Exactly solvable pieces for the spin-1/2 Heisenberg model on a six-coordinated tetragonal net, J = (3/4, 3/4, 1)

Spins 1/2 sit on an infinite six-coordinated tetragonal net. Its 3D cell has eight sites (A1 to A8), and A8(−1,1,1) is A8 shifted by (−1,1,1) cells. Each cell's 24 bonds form three symmetry classes:
class 1, J₁ = 3/4: A1–A8, A1–A8(−1,1,1), A2–A4, A2–A4(−1,−1,0), A3–A5, A3–A5(−1,−1,0), A6–A7, A6–A7(1,−1,−1) (making chains)
class 2, J₂ = 3/4: A1–A2, A1–A2(0,1,0), A3–A8, A3–A8(−1,0,0), A4–A7(1,0,0), A4–A7(0,0,1), A5–A6, A5–A6(0,1,1) (making chains)
class 3, J₃ = 1: A1–A7, A1–A7(0,0,1), A2–A3, A2–A3(0,0,1), A4–A5, A4–A5(0,0,1), A6–A8, A6–A8(0,0,−1) (making chains)
H = Σ J Sᵢ·Sⱼ counts each bond once, with ħ = 1. Bound the ground-state energy per site, e.

Decimal bounds are rounded outwards (lower ones down, upper ones up). Gaps and percentages come from the printed numbers.

Let cₖ be the mean of ⟨S·S⟩ over class k. The classes have 1, 1 and 1 bonds per site, so e = (3/4)c₁ + (3/4)c₂ + c₃. An operator inequality on a small piece, averaged over its symmetry copies, constrains c₁, c₂ and c₃ in any state. Minimizing e under such constraints gives a lower bound. A piece's sites are numbered as listed, and a sum of spins shares its letter with its quantum number.

Single bonds allow −3/4 ≤ c₁, c₂, c₃ ≤ 1/4, so e ≥ −15/8, with the optimum c = (−3/4, −3/4, −3/4).

Stars.
(a) On the four-arm star {A1, A2, A7, A2(0,1,0), A7(0,0,1)}, K = S₂+S₃+S₄+S₅ and T = S₁+K give S₁·K = (1/2)T(T+1) − (1/2)K(K+1) − 3/8, with minimum −3/2 at (K, T) = (2, 3/2) (next −1 at (1, 1/2), then 0 at (0, 1/2)). Its bonds 1–2, 1–4 (class 2) and 1–3, 1–5 (class 3) give 2c₂ + 2c₃ ≥ −3/2, which the last optimum's −3 violates.
(b) The four-arm star {A1, A7, A8, A7(0,0,1), A8(−1,1,1)} has the levels of (a). Its bonds 1–3, 1–5 (class 1) and 1–2, 1–4 (class 3) give 2c₁ + 2c₃ ≥ −3/2, which the last optimum's −3 violates.
(c) On the six-arm star {A1, A2, A7, A8, A2(0,1,0), A7(0,0,1), A8(−1,1,1)}, K = S₂+…+S₇ and T = S₁+K give S₁·K = (1/2)T(T+1) − (1/2)K(K+1) − 3/8, with minimum −2 at (K, T) = (3, 5/2) (next −3/2 at (2, 3/2), then −1 at (1, 1/2)). Its bonds 1–4, 1–7 (class 1), 1–2, 1–5 (class 2) and 1–3, 1–6 (class 3) give 2c₁ + 2c₂ + 2c₃ ≥ −2, which the last optimum's −9/2 violates.
By (a), (b) and (c), e = (1/8)(2c₂ + 2c₃) + (1/8)(2c₁ + 2c₃) + (1/4)(2c₁ + 2c₂ + 2c₃) ≥ −3/16 − 3/16 − 1/2 = −7/8, now at c = (−1/4, −1/4, −1/2).

Complete multipartite pieces.
(d) On the square {A1, A3, A2, A8} (opposite corners first), K = S₁+S₂, L = S₃+S₄ and T = K+L give K·L = (1/2)T(T+1) − (1/2)L(L+1) − (1/2)K(K+1), with minimum −2 at (K, L, T) = (1, 1, 0) (next −1 at (1, 1, 1)). Its bonds 1–4 (class 1), 1–3, 2–4 (class 2) and 2–3 (class 3) give c₁ + 2c₂ + c₃ ≥ −2, which the last optimum's −5/4 satisfies.
They gain nothing, as c = (−1/4, −1/4, −1/2) still satisfies both inequalities kept for these pieces. The other is 2c₁ + 2c₃ ≥ −2, from equal weights on the square {A1, A6, A7, A8} (opposite corners first).

Trial states give upper bounds.
Put A2, A5, A7 and A8 down and A1, A3, A4 and A6 up in every cell. Then 8 of 8, 8 of 8 and 8 of 8 bonds are antiparallel, so c = (−1/4, −1/4, −1/4) and e ≤ −5/8 = −0.625.
On each antiparallel bond, with i up and j down, now apply exp(−2iθ SˣᵢSʸⱼ), and write s = sin θ, u = cos θ. These gates commute, and a partner of spin S shortens a site's mean spin by u^(2S). Summing 2S over a site's partners gives m = 6. With g = uᵐ⁻¹, a gated bond's ⟨S·S⟩ is multiplied by gᵢgⱼ + s(gᵢ + gⱼ):
  c₁ = −(1/4)u¹⁰ − (1/2)su⁵
  c₂ = −(1/4)u¹⁰ − (1/2)su⁵
  c₃ = −(1/4)u¹⁰ − (1/2)su⁵
At s = 0.18, c ≈ (−0.29493, −0.29493, −0.29493) and e ≤ −0.7373.

Each row keeps the pieces above it, except in the last column. Gaps run from the exact fractions above to the −0.7373 of the gated state, relative to its magnitude.
pieces added | inequalities kept for these pieces (the strongest for each left side) | e ≥ | gap | e ≥ from these and single bonds
single bonds | 6 | −1.8750 | 154% | −1.8750
stars | 16 | −0.8750 | 19% | −0.8750
complete multipartite pieces | 2 | −0.8750 | 19% | −1.3125
The last column also rests on:
  for complete multipartite pieces, e = (1/4)c₃ + (3/8)(c₁ + 2c₂ + c₃) + (3/16)(2c₁ + 2c₃) ≥ −3/16 − 3/4 − 3/8 = −21/16
Of the inequalities kept in all rows together, 13 aren't printed above, as no bound in the table needs them.

So −0.8750 ≤ e ≤ −0.7373. The gated state leaves slack 0.3203 in (a), 0.3203 in (b) and 0.2304 in (c). Multiplied by 1/8, 1/8 and 1/4, that is 29%, 29% and 42% of the gap of 0.1377. With e ≤ −0.7373, single bonds and the lettered inequalities force c₁ ≤ 0.017; c₂ ≤ 0.017; c₃ ≤ 0.051.

Varying J₂ alone also uses:
  c₁ + 2c₂ ≥ −5/4, from equal weights on the three-arm star {A1, A2, A8, A2(0,1,0)}
  c₁ + 2c₃ ≥ −5/4, from equal weights on the three-arm star {A1, A7, A8, A7(0,0,1)}
The bound is then a broken line:
J₂ | optimal c | e ≥
0 to 1 | (−1/4, −1/4, −1/2) | −11/16 − (1/4)J₂
1 to 2 | (−1/4, −1/2, −1/4) | −7/16 − (1/2)J₂